7 repelling beads joined by 8 springs

Classical beads a to g move in three dimensions. Each of the springs ab, bc, be, bf, cd, de, df, dg has the energy r²/2, and each of the 21 pairs of beads adds 1/r, r being their distance. Springs can cross. Enclose the lowest energy E₀.

Bounds are rounded outwards (lower ones down, upper ones up), the best c down, and energies in other dimensions up. Gaps come from the printed bounds.

For any w > 0, 1/r ≥ m(w) − wr²/2 with m = (3/2)w^(1/3), and equality at w = 1/r³. Giving each pair a weight w leaves Σ m(w) plus a quadratic form in the positions, with the matrix Ω = L − L(w), where L is the springs' graph Laplacian and L(w) that of the weights. So Ω ⪰ 0 proves E₀ ≥ Σ m(w).

Equal weights. The degrees are 1, 4, 2, 4, 2, 2, 1, and det(λ − L) = λ(λ − 2)²(λ² − 5λ + 3)(λ² − 7λ + 7). Its lowest nonzero root, 0.6972, must cover the eigenvalue 7w of L(w), so w = 0.0996 and E₀ ≥ 14.60.

Paths. There are 8, 10, 2, 1 pairs at graph distances D = 1, 2, 3, 4. Try w = c/D³. By Cauchy–Schwarz a pair's r² is at most D times the sum of r² along a shortest path, so it loads each spring there by c/D², shared equally among such paths. The loads, divided by c, are
ab dg: 1 + 3/4 + 1/9 + 1/16 = 1.9236
bc be bf cd de df: 1 + (7/3)/4 + (2/3)/9 + (1/3)/16 = 1.6782
Loads up to 1 keep Ω ⪰ 0, so c ≈ 0.5199. The unrounded c gives m ≈ 1.2061, 0.6031, 0.4020, 0.3015 and E₀ ≥ 16.78. Testing Ω directly allows c = 0.6073, for 17.67.

Free weights. E is convex in the Gram matrix of the beads, so its minimum in 6 dimensions is easy to find, and its unrounded distances give the best w, here rounded down.
pairs | D | r | w | m
ab dg | 1 | 1.289 | 0.466 | 1.16293
bc be bf cd de df | 1 | 1.232 | 0.534 | 1.21695
ac ae af cg eg fg | 2 | 2.308 | 0.0813 | 0.64981
bd | 2 | 1.665 | 0.216 | 0.90000
ce cf ef | 2 | 1.574 | 0.256 | 0.95244
ad bg | 3 | 2.954 | 0.0387 | 0.50737
ag | 4 | 4.243 | 0.013 | 0.35270
Ω has the diagonal 0.238, 1.677, 0.257, 1.677, 0.257, 0.257, 0.238, and exact elimination finds only the positive pivots 0.238, 0.481, 0.06, 0.03, 0.001, 0.001. So E₀ ≥ 18.6511. Weights of 14 digits (<0.01 s) give 18.657213, and with the best of 150 descents in 3D,
18.657213 ≤ E₀ ≤ 18.657214.

Relative to the upper bound, the gap is 22% with equal weights, 10% with paths, 5.3% with the best c and under 0.0001% with free weights. The relaxed optimum spans 3 dimensions (numerically), with Σx² = 10.4, 1.24, 1.24 along its principal axes. The best energies found in 1D (22.1061) and in 2D (19.3219) obey the same bound.